OH⁸⁺ at a bond length of 1.5, lowest δ state: bounding the mean distance from the nucleus of charge 8 from both sides by a moment bootstrap

An electron moves around two fixed nuclei on the z axis: A, of charge 8, at z = −0.75, and B, of charge 1, at z = 0.75. Its distances are a from A and b from B. E is the lowest level with angular momentum 2 about the z axis. In atomic units, without the constant Coulomb energy between A and B,
  H = −∇²/2 + V, with V = −8/a − 1/b.
Take it as known from a trial state that E ≤ −4.10236. The trial state's other means are not bounds, however. The task is to bound the mean distance from the nucleus of charge 8 in the exact state, without a basis set.

Use the prolate spheroidal coordinates λ = 2(a + b)/3 and μ = 2(a − b)/3, and let p = λ² − μ², so that λ ≥ 1, −1 ≤ μ ≤ 1 and V = 28μ/(3p) − 12λ/p. The lowest state is unique and has no nodes beyond those that its symmetry forces, so it is χ times a function of λ and μ, where χ = (x + iy)². As ∇²χ = 0, ∇²(χf) = χΔf, where Δf = ∇²f + 2∇χ·∇f/χ. Then
  |∇λ|² = 16(λ² − 1)/(9p), |∇μ|² = 16(1 − μ²)/(9p), ∇λ·∇μ = 0, Δλ = 32λ/(3p), Δμ = −32μ/(3p).
The quantity to bound is the mean of O = 3λ/4 + 3μ/4. In the trial state, which comes from a large variational calculation, this mean is about 1.276 (computed).

Let ψ be the lowest state, ⟨X⟩ the mean of X with weight |ψ|², and g = ∇ ln(ψ/χ). For any function f, ⟨f(H − E)⟩ = 0, which after integrating by parts reads
  ⟨f|g|²/2 + f(V − E) − Δf/4⟩ = 0.
For any vector field Y, integrating by parts gives
  ⟨Y·g + div Y/2⟩ = 0,
where div includes the weight |χ|², so that div(h∇v) = ∇h·∇v + hΔv. Here Y and ∇f must stay bounded near the charges, have no jumps, and grow at most like a power, so that no boundary term is left. The bootstrap keeps a few of these identities, forgets that they come from a wave function, and allows any probability distribution of the configuration and of g that satisfies them. The bound is the most extreme mean of any allowed distribution. An identity that this distribution already satisfies can't improve it alone. One that it violates may not either, if other distributions tie with it. To prove a bound, add the identities with multipliers, so that f and Y become sums. Completing the square in g gives
  ⟨f(V − E) − Δf/4 + div Y/2 − |Y|²/(2f)⟩ ≤ 0, provided that f ≥ 0.
As f ≥ 0, this stays true with E raised to −4.10236. Call the function in these brackets U. Then if O + U ≥ C everywhere, ⟨O⟩ ≥ C, and if O − U ≤ C everywhere, ⟨O⟩ ≤ C. “Proved” means that this was verified rigorously for all configurations by Bernstein subdivision. Proved bounds are rounded outwards. Limits are for ε → 0⁺, and a vanishing probability can still add to a mean that is large there. The distributions are rounded, so they meet even the kept identities only to within about 3% of their terms.

Each round scans a list of 26 simple identities for single additions, taking each f with its matching Y. It also looks for groups, by adding all the identities up to some degree and, if they gain, dropping the least useful in turn. It sets aside additions that gain too little, are numerically doubtful, or would bring more than 6 new identities or 14 in all. Of the rest it keeps the one with the largest estimate of ln(old gap/new gap)/(n + 1), even if another has a better bound. Here n is the number of identities added, and the gap is to the trial state's mean of O. Any other additions shown are picked afterwards, and only if their bounds are worse and don't nearly tie. The tests on the distributions also come afterwards, and play no part in the choice.

First the lower bound. Start with (1) and (2):
  (1) f = 1: ⟨|g|²⟩/2 + 28⟨μ/p⟩/3 − 12⟨λ/p⟩ − E = 0.
  (2) Y = ∇λ: ⟨∇λ·g⟩ + 16⟨λ/p⟩/3 = 0.
With f = 0.006 and Y = 0.04∇λ, ⟨O⟩ ≥ 0.18 is proved.
The allowed distribution with the smallest ⟨O⟩ is about this one (computed), which no wave function has:
  probability 1 at λ = 1.25, μ = −1 (on the axis, 0.19 from A), with g = −6.67∇λ

Round 1. Some of the candidate identities, tested on this distribution with E = −4.10236:
  (3) f = μ: ⟨μ|g|²⟩/2 + 8⟨μ/p⟩/3 − 12⟨λμ/p⟩ + 28⟨μ²/p⟩/3 − E⟨μ⟩ = 0.
    Here the left side is −39.5 − 4.7 + 26.7 + 16.6 − 4.1 ≈ −5.0.
  (4) Y = μ∇λ: ⟨μ∇λ·g⟩ + 16⟨λμ/p⟩/3 = 0.
    Here the left side is 11.9 − 11.9 ≈ 0.0.
  (5) Y = λ∇μ: ⟨λ∇μ·g⟩ − 16⟨λμ/p⟩/3 = 0.
    Here the left side is 0 + 11.9 ≈ 11.9.
  (6) Y = ∇μ: ⟨∇μ·g⟩ − 16⟨μ/p⟩/3 = 0.
    Here the left side is 0 + 9.48 ≈ 9.48.
Adding identities to those kept so far would give (computed):
  (3) and (4): ⟨O⟩ ≥ 0.21
  (5): ⟨O⟩ ≥ 0.97
  (6): ⟨O⟩ ≥ 0.77
Keep (5). With f = 0.38 and Y = ∇λ + 0.54λ∇μ, ⟨O⟩ ≥ 0.96 is proved.
The allowed distribution with the smallest ⟨O⟩ is about this one (computed), which no wave function has:
  probability 1 at λ = 1.82, μ = −0.52 (0.98 from A), with g = −2.63∇λ − 2.59∇μ
  probability 0.12ε at λ = 1, μ = ε − 1 (at A), with g = −2.63∇λ − 1.42∇μ

Round 2. Some of the candidate identities, tested on this distribution with E = −4.10236:
  (6) as above.
    Here the left side is −1.10 + 1.23 ≈ 0.13.
  (3) as above.
    Here the left side is −3.17 − 0.62 + 4.45 + 1.39 − 2.13 ≈ −0.08.
  (4) as above.
    Here the left side is 1.85 − 1.98 ≈ −0.13.
  (7) Y = μ∇μ: ⟨μ∇μ·g⟩ + 8⟨1/p⟩/9 − 56⟨μ²/p⟩/9 = 0.
    Here the left side is 0.574 + 0.346 − 0.926 ≈ −0.006.
  (8) f = λ: ⟨λ|g|²⟩/2 − 8⟨λ/p⟩/3 − 12⟨λ²/p⟩ + 28⟨λμ/p⟩/3 − E⟨λ⟩ = 0.
    Here the left side is 11.1 − 1.8 − 13.8 − 3.5 + 7.5 ≈ −0.5.
  (9) Y = λ∇λ: ⟨λ∇λ·g⟩ + 56⟨λ²/p⟩/9 − 8⟨1/p⟩/9 = 0.
    Here the left side is −6.47 + 7.15 − 0.35 ≈ 0.33.
  (10) Y = μ²∇λ: ⟨μ²∇λ·g⟩ + 16⟨λμ²/p⟩/3 = 0.
    Here the left side is −0.96 + 1.18 ≈ 0.22.
Adding identities to those kept so far would give (computed):
  (3), (4), (6), (7), (8) and (9): ⟨O⟩ ≥ 1.18
  (10): ⟨O⟩ ≥ 1.00
  (6): ⟨O⟩ ≥ 1.02
  (4): ⟨O⟩ ≥ 0.99
Keep (3), (4), (6), (7), (8) and (9). Leaving one of them out would give, for example (computed):
  (3), (4), (6), (8) and (9) alone: ⟨O⟩ ≥ 1.12
  (3), (4), (6), (7) and (8) alone: ⟨O⟩ ≥ 1.08
With f = 1.408 + 0.203λ − 1.03μ and Y = (3.01 + 0.6λ − 2.1μ)∇λ + (1.8 + 0.71λ − 2μ)∇μ, ⟨O⟩ ≥ 1.174 is proved.
The allowed distribution with the smallest ⟨O⟩ is about this one (computed), which no wave function has:
  probability 0.481 at λ = 1.88, μ = −0.47 (1.1 from A), with g = −2.25∇λ − 1.79∇μ
  probability 0.24 at λ = 1.89, μ = −0.38 (1.1 from A), with g = −2.26∇λ − 1.79∇μ
  probability 0.19 at λ = 1.9, μ = −0.54 (1.0 from A), with g = −2.25∇λ − 1.8∇μ
  probability 0.046 at λ = 1.74, μ = −1 (on the axis, 0.56 from A), with g = −2.2∇λ − 1.8∇μ
  probability 0.043 at λ = 1.7, μ = 0.8 (0.68 from B), with g = −2.53∇λ − 1.51∇μ
  probability 0.13ε at λ = 1/ε + 1, μ = 1 (far away, on the axis, on the side of B), with g = −2.96∇λ − 3.5∇μ

Round 3. Some of the candidate identities, tested on this distribution with E = −4.10236:
  (11) Y = λμ∇λ: ⟨λμ∇λ·g⟩ + 56⟨λ²μ/p⟩/9 − 8⟨μ/p⟩/9 = 0.
    Here the left side is 1.84 − 2.94 + 0.12 ≈ −0.98.
  (12) f = λ³: ⟨λ³|g|²⟩/2 + 8⟨λ/p⟩/3 − 32⟨λ³/p⟩/3 − 12⟨λ⁴/p⟩ + 28⟨λ³μ/p⟩/3 − E⟨λ³⟩ = 0.
    Here the left side tends to +∞.
  (13) Y = λ³∇λ: ⟨λ³∇λ·g⟩ + 8⟨λ⁴/p⟩ − 8⟨λ²/p⟩/3 = 0.
    Here the left side tends to −∞.
  (14) Y = λμ∇μ: ⟨λμ∇μ·g⟩ + 8⟨λ/p⟩/9 − 56⟨λμ²/p⟩/9 = 0.
    Here the left side is 0.56 + 0.52 − 1.07 ≈ 0.01.
Adding identities to those kept so far would give (computed):
  (11): no gain (meaning under about 1% of what is left to gain)
  (12) and (13): ⟨O⟩ ≥ 1.241
  (14): ⟨O⟩ ≥ 1.181
Keep (12) and (13). With f = 3.4007 − 0.39λ − 1.379μ + 0.004λ³ and Y = (6.705 − 0.5λ − 2.78μ + 0.004λ³)∇λ + (5.25 − 0.34λ − 2.8μ)∇μ, ⟨O⟩ ≥ 1.239 is proved.
The allowed distribution with the smallest ⟨O⟩ is about this one (computed), which no wave function has:
  probability 0.5633 at λ = 1.71, μ = −0.45 (0.95 from A), with g = −2.11∇λ − 1.76∇μ
  probability 0.41 at λ = 2.58, μ = −0.48 (1.6 from A), with g = −2.18∇λ − 1.83∇μ
  probability 0.018 at λ = 3.8, μ = 1 (on the axis, 2.1 from B), with g = −2.96∇λ − 1.53∇μ
  probability 0.008 at λ = 1.2, μ = −1 (on the axis, 0.15 from A), with g = −2.06∇λ − 1.77∇μ
  probability 0.0007 at λ = 1, μ = 0.98 (between A and B, 0.015 from B), with g = −2.1∇λ − 1.3∇μ

Round 4. Some of the candidate identities, tested on this distribution with E = −4.10236:
  (15) Y = μ³∇λ: ⟨μ³∇λ·g⟩ + 16⟨λμ³/p⟩/3 = 0.
    Here the left side is 0.225 − 0.270 ≈ −0.045.
  (11) as above.
    Here the left side is 2.56 − 2.90 + 0.11 ≈ −0.23.
  (16) Y = λμ²∇μ: ⟨λμ²∇μ·g⟩ + 16⟨λμ/p⟩/9 − 64⟨λμ³/p⟩/9 = 0.
    Here the left side is −0.275 − 0.423 + 0.359 ≈ −0.339.
Adding identities to those kept so far would give (computed):
  (15): ⟨O⟩ ≥ 1.242
  (11): ⟨O⟩ ≥ 1.250
  (16): ⟨O⟩ ≥ 1.251
Keep (16). With f = 3.522 − 0.483λ − 0.926μ + 0.0027λ³ and Y = (6.938 − 0.7λ − 1.78μ + 0.001λ³)∇λ + (5.8 − 0.577λ − 2μ − 0.05λμ²)∇μ, ⟨O⟩ ≥ 1.25 is proved.

Now the upper bound. Start with (1) and (2).
No bound is found with these alone, so the search first adds (3), (5), (7), (8) and (9).
With f = 0.111 + 0.616λ + 0.14μ and Y = (0.5 + 1.1λ)∇λ + (λ − 0.26μ)∇μ, ⟨O⟩ ≤ 1.337 is proved.
The allowed distribution with the largest ⟨O⟩ is about this one (computed), which no wave function has:
  probability 0.76 at λ = 1.76, μ = −0.48 (0.96 from A), with g = −2.16∇λ − 1.67∇μ
  probability 0.12 at λ = 4.2, μ = −1 (on the axis, 2.4 from A), with g = −2∇λ − 1.74∇μ
  probability 0.12 at λ = 2.6, μ = 1 (on the axis, 1.2 from B), with g = −1.81∇λ − 1.26∇μ

Round 1. Some of the candidate identities, tested on this distribution with E = −4.10236:
  (10) as above.
    Here the left side is −1.30 + 1.02 ≈ −0.28.
  (6) as above.
    Here the left side is −0.606 + 0.606 ≈ 0.000.
  (17) Y = μ²∇μ: ⟨μ²∇μ·g⟩ + 16⟨μ/p⟩/9 − 64⟨μ³/p⟩/9 = 0.
    Here the left side is −0.140 − 0.202 + 0.112 ≈ −0.230.
  (11) as above.
    Here the left side is 2.59 − 2.37 + 0.10 ≈ 0.32.
Adding identities to those kept so far would give (computed):
  (10): ⟨O⟩ ≤ 1.324
  (6): no gain
  (17): ⟨O⟩ ≤ 1.310
  (11): ⟨O⟩ ≤ 1.333
Keep (17). With f = 0.154 + 0.689λ + 0.141μ and Y = (0.605 + 1.26λ)∇λ + (1.2λ − 0.28μ − 0.12μ²)∇μ, ⟨O⟩ ≤ 1.312 is proved.
The allowed distribution with the largest ⟨O⟩ is left out, because once rounded it would make an addition that gains look useless.

Round 2. Some of the candidate identities:
  (18) f = μ²: ⟨μ²|g|²⟩/2 − 8⟨1/p⟩/9 + 56⟨μ²/p⟩/9 − 12⟨λμ²/p⟩ + 28⟨μ³/p⟩/3 − E⟨μ²⟩ = 0.
Adding identities to those kept so far would give (computed):
  (10) and (18): ⟨O⟩ ≤ 1.296
  (4): ⟨O⟩ ≤ 1.306
  (11): ⟨O⟩ ≤ 1.309
  (6): ⟨O⟩ ≤ 1.308
Keep (10) and (18). Leaving one of them out would give, for example (computed):
  (18) alone: ⟨O⟩ ≤ 1.302
  (10) alone: ⟨O⟩ ≤ 1.301
With f = 0.022 + 0.752λ + 0.132μ − 0.2μ² and Y = (0.374 + 1.4λ − 0.5μ²)∇λ + (1.2λ − 0.445μ − 0.48μ²)∇μ, ⟨O⟩ ≤ 1.2968 is proved.
The allowed distribution with the largest ⟨O⟩ is left out, because once rounded it would make an addition that gains look useless.

Round 3. Adding identities to those kept so far would give (computed):
  (4): ⟨O⟩ ≤ 1.2948
  (6): ⟨O⟩ ≤ 1.2927
  (4) and (6): ⟨O⟩ ≤ 1.2899
Keep (4) and (6). With f = 0.421 + 0.6648λ + 0.3123μ − 0.245μ² and Y = (1.176 + 1.216λ + 0.4μ − 0.6μ²)∇λ + (0.9 + λ − 0.193μ − 0.6μ²)∇μ, ⟨O⟩ ≤ 1.2904 is proved.
The allowed distribution with the largest ⟨O⟩ is about this one (computed), which no wave function has:
  probability 0.593 at λ = 2.24, μ = −0.36 (1.4 from A), with g = −2.08∇λ − 1.77∇μ
  probability 0.22 at λ = 1.56, μ = −0.52 (0.78 from A), with g = −2.2∇λ − 1.95∇μ
  probability 0.11 at λ = 2.1, μ = −1 (on the axis, 0.83 from A), with g = −2.17∇λ − 2.06∇μ
  probability 0.058 at λ = 1.85, μ = 0.52 (1.0 from B), with g = −1.99∇λ − 1.42∇μ
  probability 0.019 at λ = 1, μ = −0.5 (between A and B, 0.38 from A), with g = −2.35∇λ − 2.13∇μ
  probability 0.11ε at λ = 1/ε + 1, μ = 0 (far away, in the midplane), with g = −1.83∇λ − 1.5∇μ

Round 4. Some of the candidate identities, tested on this distribution with E = −4.10236:
  (19) Y = λ²∇μ: ⟨λ²∇μ·g⟩ − 16⟨λ²μ/p⟩/3 = 0.
    Here the left side is −2.48 + 2.51 ≈ 0.03.
  (14) as above.
    Here the left side is 0.48 + 0.50 − 1.00 ≈ −0.02.
  (20) f = λ²: ⟨λ²|g|²⟩/2 + 8⟨1/p⟩/9 − 56⟨λ²/p⟩/9 − 12⟨λ³/p⟩ + 28⟨λ²μ/p⟩/3 − E⟨λ²⟩ = 0.
    Here the left side tends to +∞.
  (21) Y = λ²∇λ: ⟨λ²∇λ·g⟩ + 64⟨λ³/p⟩/9 − 16⟨λ/p⟩/9 = 0.
    Here the left side tends to −∞.
Adding identities to those kept so far would give (computed):
  (19): no gain
  (14): ⟨O⟩ ≤ 1.2886
  (20) and (21): ⟨O⟩ ≤ 1.2857
Keep (20) and (21). With f = 2.1687 + 0.6238λ + 0.203μ + 0.015λ² − 0.429μ² and Y = (4.709 + 1.23λ + 0.2μ + 0.02λ² − μ²)∇λ + (4 + λ − 0.846μ − 1.033μ²)∇μ, ⟨O⟩ ≤ 1.2861 is proved.

Together, 1.25 ≤ ⟨O⟩ ≤ 1.2861.